Energy bounds for the spin-½ transverse-field Ising chain with bonds from the substitution A → AB, B → ABBB

An infinite chain has spins Sₙ of length ½ (ħ = 1). A bond of type A adds −SˣₙSˣₙ₊₁ to H, and one of type B adds −0.75 SˣₙSˣₙ₊₁. Each site adds −0.25 Sᶻₙ. The letters are those of the infinite word that A → AB, B → ABBB generates. Bound the ground-state energy per site, e.

Bounds are rounded outwards (lower ones down, upper ones up). Gaps come from the printed bounds.

The word begins ABABBBABABBBABBBABBBABAB. The letter counts transform by [[1, 1], [1, 3]], with leading eigenvalue 2 + √2, so A and B have frequencies (2 − √2)/2 and √2/2. Counting longer words in the substituted ones gives theirs likewise. Share each term equally among the windows of three spins that hold it. H is the sum of the windows' operators, so e is at least the mean of their lowest levels.

bonds | frequency | operator | lowest level
AB | (2 − √2)/2 | −0.5 Sˣ₁Sˣ₂ − 0.375 Sˣ₂Sˣ₃ − (1/12) Sᶻ₁ − (1/12) Sᶻ₂ − (1/12) Sᶻ₃ | −0.2440
BA | (2 − √2)/2 | −0.375 Sˣ₁Sˣ₂ − 0.5 Sˣ₂Sˣ₃ − (1/12) Sᶻ₁ − (1/12) Sᶻ₂ − (1/12) Sᶻ₃ | −0.2440
BB | −1 + √2 | −0.375 Sˣ₁Sˣ₂ − 0.375 Sˣ₂Sˣ₃ − (1/12) Sᶻ₁ − (1/12) Sᶻ₂ − (1/12) Sᶻ₃ | −0.2171

So e ≥ −0.2329.

On four spins equal shares give −0.2301. Shares may depend on the word, if they still add up along the chain. These optimized and rounded ones do better:

bonds | frequency | operator | lowest level
ABA | (3 − 2√2)/2 | −0.38 Sˣ₁Sˣ₂ − 0.58 Sˣ₂Sˣ₃ − 0.38 Sˣ₃Sˣ₄ − 0.04 Sᶻ₁ − 0.14 Sᶻ₂ − 0.14 Sᶻ₃ − 0.05 Sᶻ₄ | −0.3633
ABB | (−1 + √2)/2 | −0.38 Sˣ₁Sˣ₂ − 0.48 Sˣ₂Sˣ₃ − 0.19 Sˣ₃Sˣ₄ − 0.04 Sᶻ₁ − 0.14 Sᶻ₂ − 0.12 Sᶻ₃ − 0.03 Sᶻ₄ | −0.2922
BAB | (2 − √2)/2 | −0.08 Sˣ₁Sˣ₂ − 0.24 Sˣ₂Sˣ₃ − 0.09 Sˣ₃Sˣ₄ − 0.02 Sᶻ₁ − 0.06 Sᶻ₂ − 0.04 Sᶻ₃ − 0.01 Sᶻ₄ | −0.1149
BBA | (−1 + √2)/2 | −0.18 Sˣ₁Sˣ₂ − 0.48 Sˣ₂Sˣ₃ − 0.38 Sˣ₃Sˣ₄ − 0.02 Sᶻ₁ − 0.1 Sᶻ₂ − 0.12 Sᶻ₃ − 0.05 Sᶻ₄ | −0.2824
BBB | (−1 + √2)/2 | −0.18 Sˣ₁Sˣ₂ − 0.38 Sˣ₂Sˣ₃ − 0.19 Sˣ₃Sˣ₄ − 0.02 Sᶻ₁ − 0.1 Sᶻ₂ − 0.1 Sᶻ₃ − 0.03 Sᶻ₄ | −0.2113

So e ≥ −0.2276.

From above, cut the chain into blocks in symmetrized ground states, so that cut bonds average to zero. For example, open blocks have ground energies −0.354 for A, −0.313 for B, −0.804 for ABA, −0.757 for ABB, −0.760 for BAB and −0.710 for BBB. Optimized cuts give e ≤ −0.168 for blocks of up to 2 spins, −0.191 for 4, −0.201 for 6, −0.206 for 8, −0.210 for 10, −0.212 for 12 and −0.214 for 14. With up to six, the main blocks are ABBBA (41% of the spins), BBABB (24%) and BBABA (17%). After 5 substitutions A and B become blocks of 232 and 560 spins that tile the chain with the frequencies of A and B. On them, matrix-product states of bond dimension 16 have energies of at most −52.142 and −126.065, so the mean energy over the mean length gives e ≤ −0.22506.

In the optimized lower bounds below, each window may pass to the next any operator on their common spins, which can beat the shares printed above. A gap is the distance to −0.22506, as a fraction of |e| ≈ 0.22506.

spins | words | equal shares | gap | optimized | gap | time
3 | 3 | −0.2329 | 3.5% | −0.2303 | 2.3% | 0.05 s
4 | 5 | −0.2301 | 2.2% | −0.2273 | 1.0% | 0.1 s
5 | 6 | −0.2288 | 1.7% | −0.2262 | 0.51% | 0.2 s
6 | 7 | −0.2281 | 1.4% | −0.22574 | 0.30% | 2 s

Hence −0.22574 ≤ e ≤ −0.22506. The lower bound comes from the optimized windows of six spins in this table, by a separate certificate that is not printed.